Entropy of a three-state model with anisotropic exclusions on the square lattice

Each site of the infinite square lattice is in one of the states a, b, c. Neighbours along x may not form the pair bc, and neighbours along y may not form the pairs aa, bb or bc, in either order. All allowed configurations have weight 1. Bound κ = lim Z^(1/N), where Z sums these weights on a rectangle of N sites with free boundaries. The entropy per site is ln κ.

Bounds are rounded outwards (lower ones down, upper ones up), and the gaps between them come from the printed numbers.

Let λₙ and μₙ be the growth factors of Z per row on an open strip and on a cylinder, with rows of n sites along x. Building Z column by column instead uses a matrix S that is symmetric, because the weights are mirror symmetric. Rayleigh's principle for S, with half of a strip as trial vector, gives κ^(n−m) ≥ λₙ/λₘ for odd m < n, and tr Sⁿ gives κⁿ ≤ μₙ for even n (Calkin–Wilf).

Each growth factor is the top eigenvalue of a transfer matrix T. Rows equivalent under spatial symmetry form one class. Entry (i, j) sums the weights of all rows of class j that can follow one of class i. Rows that are forbidden, or that nothing can follow, are left out.

Strip of 1, on a, b, c: T = [0 1 1; 1 0 0; 1 0 1] has the characteristic factor x³ − x² − 2x + 1, so λ₁ ≈ 1.8019.
Strip of 2, on aa, ab, ac, bb, cc: T = [0 0 0 1 1; 0 1 1 0 0; 0 1 1 0 1; 1 0 0 0 0; 1 0 2 0 1] has the characteristic factor x³ − 3x² + 1, so λ₂ ≈ 2.8794. Closing it changes nothing, so μ₂ = λ₂.
Strip of 3, on aaa, aab, aac, aba, abb, aca, acc, bab, bac, bbb, cac, ccc: T = [0 0 0 0 0 0 0 0 0 1 0 1; 0 0 0 0 1 0 1 0 0 0 0 0; 0 0 0 0 1 0 1 0 0 0 0 1; 0 0 0 0 0 0 0 1 2 0 1 0; 0 1 1 0 0 0 0 0 0 0 0 0; 0 0 0 0 0 0 0 1 2 0 1 1; 0 1 1 0 0 0 1 0 1 0 1 1; 0 0 0 1 0 1 0 0 0 0 0 0; 0 0 0 1 0 1 1 0 0 0 0 0; 1 0 0 0 0 0 0 0 0 0 0 0; 0 0 0 1 0 1 2 0 0 0 0 1; 1 0 2 0 0 1 2 0 0 0 1 1] maps (56, 44, 97, 84, 30, 137, 177, 47, 85, 12, 176, 249) to (261, 207, 456, 393, 141, 642, 828, 221, 398, 56, 824, 1166), so 261/56 ≤ λ₃ ≤ 207/44. Numerically, λ₃ ≈ 4.6833.
Cylinder of 3, on aaa, aab, aac, abb, acc, bbb, ccc: T = [0 0 0 0 0 1 1; 0 0 0 1 1 0 0; 0 0 0 1 1 0 1; 0 1 1 0 0 0 0; 0 1 1 0 2 0 1; 1 0 0 0 0 0 0; 1 0 3 0 3 0 1] maps (31, 23, 52, 17, 84, 7, 129) to (136, 101, 230, 75, 372, 31, 568), so 136/31 ≤ μ₃ ≤ 31/7. Numerically, μ₃ ≈ 4.4168.
Cylinder of 4, on aaaa, aaab, aaac, aabb, aacc, abab, abac, abbb, acac, accc, bbbb, cccc: T = [0 0 0 0 0 0 0 0 0 0 1 1; 0 0 0 0 0 0 0 1 0 1 0 0; 0 0 0 0 0 0 0 1 0 1 0 1; 0 0 0 1 1 0 0 0 0 0 0 0; 0 0 0 1 1 0 0 0 0 2 0 1; 0 0 0 0 0 1 2 0 1 0 0 0; 0 0 0 0 0 1 2 0 1 1 0 0; 0 1 1 0 0 0 0 0 0 0 0 0; 0 0 0 0 0 1 2 0 1 2 0 1; 0 1 1 0 2 0 1 0 1 3 0 1; 1 0 0 0 0 0 0 0 0 0 0 0; 1 0 4 0 4 0 0 0 2 4 0 1] maps (36, 25, 61, 16, 99, 40, 64, 12, 123, 171, 5, 257) to (262, 183, 440, 115, 714, 291, 462, 86, 890, 1241, 36, 1863), so 86/12 ≤ μ₄ ≤ 183/25. Numerically, μ₄ ≈ 7.2432.

Each eigenvalue lies between a Rayleigh quotient and the largest ratio (Tv)ᵢ/vᵢ of a positive vector (Collatz–Wielandt), and what follows uses those enclosures unrounded, or the exact values. The table takes the best m, and gives the least gap so far in ln κ over the entropy, Δ ≈ 0.493 per site.
n | m | κ ≥ | κ ≤ | gap/Δ | time
2 | 1 | 1.5979 | 1.6969 | 12% | <0.01 s
3 | 1 | 1.6121 | – | 10% | <0.01 s
4 | 3 | 1.6334 | 1.6406 | 0.89% | <0.01 s
5 | 3 | 1.6348 | – | 0.72% | <0.01 s
6 | 5 | 1.63731 | 1.63806 | 0.093% | 0.01 s
7 | 5 | 1.63749 | – | 0.071% | <0.01 s
8 | 7 | 1.637801 | 1.637887 | 0.011% | 0.07 s
9 | 7 | 1.637823 | – | 0.0079% | 0.07 s
10 | 9 | 1.637862 | 1.637873 | 0.0014% | 1 s
11 | 9 | 1.6378650 | – | 0.00099% | 1 s
12 | 11 | 1.6378697 | 1.6378710 | 0.00016% | 11 s

The trial vector may also weight the states a, b, c along each side of the strip: (2, 1, 2) lifts √(λ₃/λ₁) from 1.61215 to 1.63708, and (2, 1, 2) lifts √(λ₅/λ₃) from 1.634889 to 1.637832. Strips and cylinders with rows along y give 1.6376 ≤ κ ≤ 1.6389 up to n = 8.

Altogether 0.49339643 ≤ ln κ ≤ 0.49339723. With activities exp(∓0.002) for state a, μ₁₂ gives κ ≤ 1.6368939 and κ ≤ 1.6388495. By convexity, with κ ≥ 1.6378697, its share ρ of the sites obeys 0.2979 ≤ ρ ≤ 0.2991.